Bounds on the magnetization of the ionic Hubbard model on the honeycomb bilayer at n = 1

Spin-½ electrons move on an infinite two-dimensional lattice with sites A, B, C and D in each cell. Each cell's bonds, with the far end's cell offset in brackets, are of two types:
  α: A–B, C–D, B–A(1,0), D–C(1,0), B–A(0,1), D–C(0,1), with t = 1
  β (between the layers): A–C, B–D, with t = 2
Each site has four bonds.

  H = −Σ_bonds t T_ij + Σ_sites [(U/2) q_i² + ε q_i],

with T_ij = Σ_σ (c†_iσ c_jσ + h.c.) and q_i = n_i − 1. Here U = 4; ε = −0.5 on A and D; ε = 0.5 on B and C. There is n = 1 electron per site. Let m be twice the total Sᶻ per site, and e(m) the lowest energy per site at that m. How large can m be in a ground state, with and without a field term −b m?

Bounds are rounded outwards (lower ones down, upper ones up), and the lines' intercepts down; a tiny safety margin can shift even round values. Percentages come from the printed numbers, and the percentage of saturation is rounded up.

Lower bounds come from Anderson's argument. In a symmetry-averaged state equivalent terms have equal means, so one cell of H − μ Σ q_i − 2bSᶻ has the same mean as any cluster operator h with the same total coefficient for each type of term. That mean is at least the lowest level of h over all particle numbers. The equivalent sites are A ~ D and B ~ C. The coefficients are optimized on the sites A00 B00 D00 A01, and then on A00 B00 C00 D00 A01 C01 A10, there with T_ij and S_i·S_j allowed on further pairs (S_i the spin at i), in 3 s a point. Sites are named by position, so B10 is site B of cell (1,0). Upper bounds are from strips in matrix-product states of bond dimension up to 64. The gap between the two is given relative to the energy 1.311 that the lowest trial state gains over uncorrelated sites, filled at random so as to minimize just the on-site terms. These have energy 0.

At m = 1/4, with sites numbered from 1 as listed, the coefficients on four sites, at μ = 0.43 and b = 0.01, round to
  h = −6(T_12 + T_24)/2 − 4 T_23 + 1.31(q_1² + q_4²)/2 + 2.69 q_3² + 4 q_2² − 0.87(q_1 + q_4)/2 − 0.99 q_3 + 0.14 q_2 + 0.12(Sᶻ_1 + Sᶻ_4)/2 − 0.16 Sᶻ_3 − 0.04 Sᶻ_2.
With 0, 1, 2, … electrons the lowest levels are about 9.72, 0.61, −6.29, −7.93, −8.803, −8.801, −8.40, −2.35, 6.28. The proved minimum gives e ≥ [−8.8031 + 0.01]/4 ≥ −2.199. A separate certificate, not shown, has less rounded coefficients, and its own minimum over all particle numbers gives −2.198.

At m = 3/4, the coefficients on four sites, at μ = 0.61 and b = 3.65, round to
  h = −6(T_12 + T_24)/2 − 4 T_23 + 2.28(q_1² + q_4²)/2 + 1.72 q_3² + 4 q_2² − 1.45(q_1 + q_4)/2 − 0.77 q_3 − 0.22 q_2 − 8.66(Sᶻ_1 + Sᶻ_4)/2 − 5.94 Sᶻ_3 − 14.6 Sᶻ_2.
The levels are about 10.44, −4.44, −9.32, −13.35, −14.600, −14.595, −12.02, −8.63, 5.56. The proved minimum gives e ≥ [−14.6001 + 3.65 × 3]/4 ≥ −0.913.

The table's other lower bounds, including all those on 7 sites, come from separate certificates that are not shown. Unless stated otherwise, what follows uses the better lower bound in each row. Full polarization is m = 1. Each certificate holds at every m, as a line of slope b below e(m).
m | lower bound, 4 sites | lower bound, 7 sites | upper bound | gap | the better bound's line
0 | −2.198 | −1.690 | −1.311 | 29% | −1.69
1/4 | −2.198 | −1.594 | −1.250 | 26% | −1.794 + 0.797m
1/2 | −1.825 | −1.330 | −1.057 | 21% | −2 + 1.34m
3/4 | −0.913 | −0.857 | −0.616 | 18% | −3.425 + 3.424m
The fully polarized state is a single product state, with e(1) = 0 exactly.

Without a field, no line may lie above a trial energy at the ground state's m. Here the state with m = 0 reaches −1.311, so m ≤ (−1.311 + 2.000)/1.34 ≤ 0.52. That is 52% of saturation at most. By convexity and spin reversal e(0) is the minimum, so full polarization costs at least 0.000 + 1.311 = 1.311 and at most 0.000 + 1.690 = 1.69 per site. To beat the state with m = 3/4, saturation needs b ≥ (0.000 + 0.616)/0.25 ≥ 2.464.

In a field, m minimizes e − bm. A line a + sm and a trial value Φ of e − bm then require a + (s − b)m ≤ Φ.
  At b = 0.7 the state with m = 1/4 reaches −1.425, so m ≤ (−1.425 + 3.425)/(3.424 − 0.7) ≤ 0.74.
  At b = 1.4 the state with m = 1/2 reaches −1.757, so m ≥ (−1.757 + 1.690)/(0 − 1.4) ≥ 0.04 and m ≤ (−1.757 + 3.425)/(3.424 − 1.4) ≤ 0.83.
  At b = 2.1 the state with m = 3/4 reaches −2.191, so m ≥ (−2.191 + 1.794)/(0.797 − 2.1) ≥ 0.30 and m ≤ (−2.191 + 3.425)/(3.424 − 2.1) ≤ 0.94.
  At b = 2.7 the state with m = 1 reaches −2.700, so m ≥ (−2.700 + 2.000)/(1.34 − 2.7) ≥ 0.51.

Convexity also brackets the field that holds a given m between chords (lower limits under 0.01 are left out):
  m = 1/4: b ≤ (−0.616 + 1.594)/0.5 ≤ 1.96
  m = 1/2: b ≤ (0.000 + 1.330)/0.5 ≤ 2.66
  m = 3/4: b ≥ (−0.857 + 1.057)/0.25 ≥ 0.80 and b ≤ (0.000 + 0.857)/0.25 ≤ 3.43